Frustrating spins 1 on a strip of 5 edge-sharing triangles

All 7 sites have spin s = 1. H = Σ J Sᵢ·Sⱼ over 11 bonds:
J = 3 on 1–2, 2–3, 3–4, 4–5, 5–6, 6–7
J = −1 on 1–3, 3–5, 5–7
J = x on 2–4, 4–6
As x rises from 0, bound the first point x* at which the ground state's total spin changes.

Bounds are rounded outwards (lower ones down, upper ones up), and the intercepts and slopes of the states' lines are rounded up. Percentages come from the printed bounds.

Write H = A + xB. For x ≤ 0, Lieb–Mattis applies to the sublattices {1,3,5,7} and {2,4,6}, of spins 4×1 = 4 and 3×1 = 3, so S = 1. Let E be the lowest energy with S = 1, and F that of the other 7 sectors. Certified diagonalization (<0.1 s) gives, at x = 0:
S | multiplets | energy ≥ | slope ⟨B⟩ ≤
0 | 36 | −26.845 | 1.363
1 | 91 | −28.557 | 1.588
2 | 105 | −25.198 | 1.655
3 | 84 | −20.287 | 1.757
4 | 49 | −13.850 | 1.833
The 3 sectors left out have energy ≥ −5.853.

Split B into solvable pieces, with S(…) summing spins:
  S₄·S(2,6) ≥ −1×(2 + 1) = −3
So B ≥ −3. By Weyl, F ≥ −26.845 − 3x while E's state at x = 0 gives E ≤ −28.556 + 1.588x, so x* ≥ 1.711/4.588 ≥ 0.372.

E and F are concave, so they lie above their chords and below their states' lines ⟨A⟩ + x⟨B⟩. The spin holds while one of E's lines is under F's chords, and has changed once one of F's lines is under E's chords. A coarse scan first finds the spin changed at x = 5, so start there.
x = 5: E ≥ −26.574 with line −17.629 − 1.788x, and F ≥ −27.542 (S = 2) with line −18.754 − 1.757x.
  −28.556 + 1.588x minus F's chord is −1.711 at 0 and 6.926 at 5, so x* ≥ 5×1.711/8.637 ≥ 0.99.
  −18.754 − 1.757x minus E's chord is 9.803 at 0 and −0.965 at 5, so x* ≤ 5×9.803/10.768 ≤ 4.56.
x = 3: E ≥ −25.036 with line −26.125 + 0.364x, and F ≥ −24.549 (S = 2) with line −20.748 − 1.266x.
  [0, 3] is safe: at worst, where two of E's lines meet at 2.431/1.224, −25.402 < −25.325.
  −26.125 + 0.364x minus F's chord is −0.484 at 3 and 3.237 at 5, so x* ≥ 3 + 2×0.484/3.721 ≥ 3.26.
  −20.748 − 1.266x minus E's chord is 0.49 at 3 and −0.504 at 5, so x* ≤ 3 + 2×0.49/0.994 ≤ 3.99.
x = 3.5: E ≥ −24.986 with line −24.332 − 0.186x, and F ≥ −25.209 (S = 2) with line −20.397 − 1.374x.
  −24.332 − 0.186x minus F's chord is −0.341 at 3 and 0.226 at 3.5, so x* ≥ 3 + 0.5×0.341/0.567 ≥ 3.300.
  −20.397 − 1.374x minus E's chord is 0.517 at 3 and −0.22 at 3.5, so x* ≤ 3 + 0.5×0.517/0.737 ≤ 3.351.
x = 3.33: E ≥ −24.972 with line −25.015 + 0.014x, and F ≥ −24.979 (S = 2) with line −20.522 − 1.338x.
  −25.015 + 0.014x minus F's chord is −0.424 at 3 and 0.01062 at 3.33, so x* ≥ 3 + 0.33×0.424/0.43462 ≥ 3.3219.
  −20.522 − 1.338x minus E's chord is 0.5 at 3 and −0.00554 at 3.33, so x* ≤ 3 + 0.33×0.5/0.50554 ≤ 3.3264.

So 3.3219 ≤ x* ≤ 3.3264. The width is 0.14% of the lower end, and Weyl's bound reached 11% of that end. To first order in x, S = 0 would cross at (−26.845 + 28.557)/(1.588 − 1.363) ≈ 7.61. Classical spins start to cant near 1.67. Further diagonalization finds a ground state with S = 2 at x = 3.34 and 5; S = 3 at x = 10.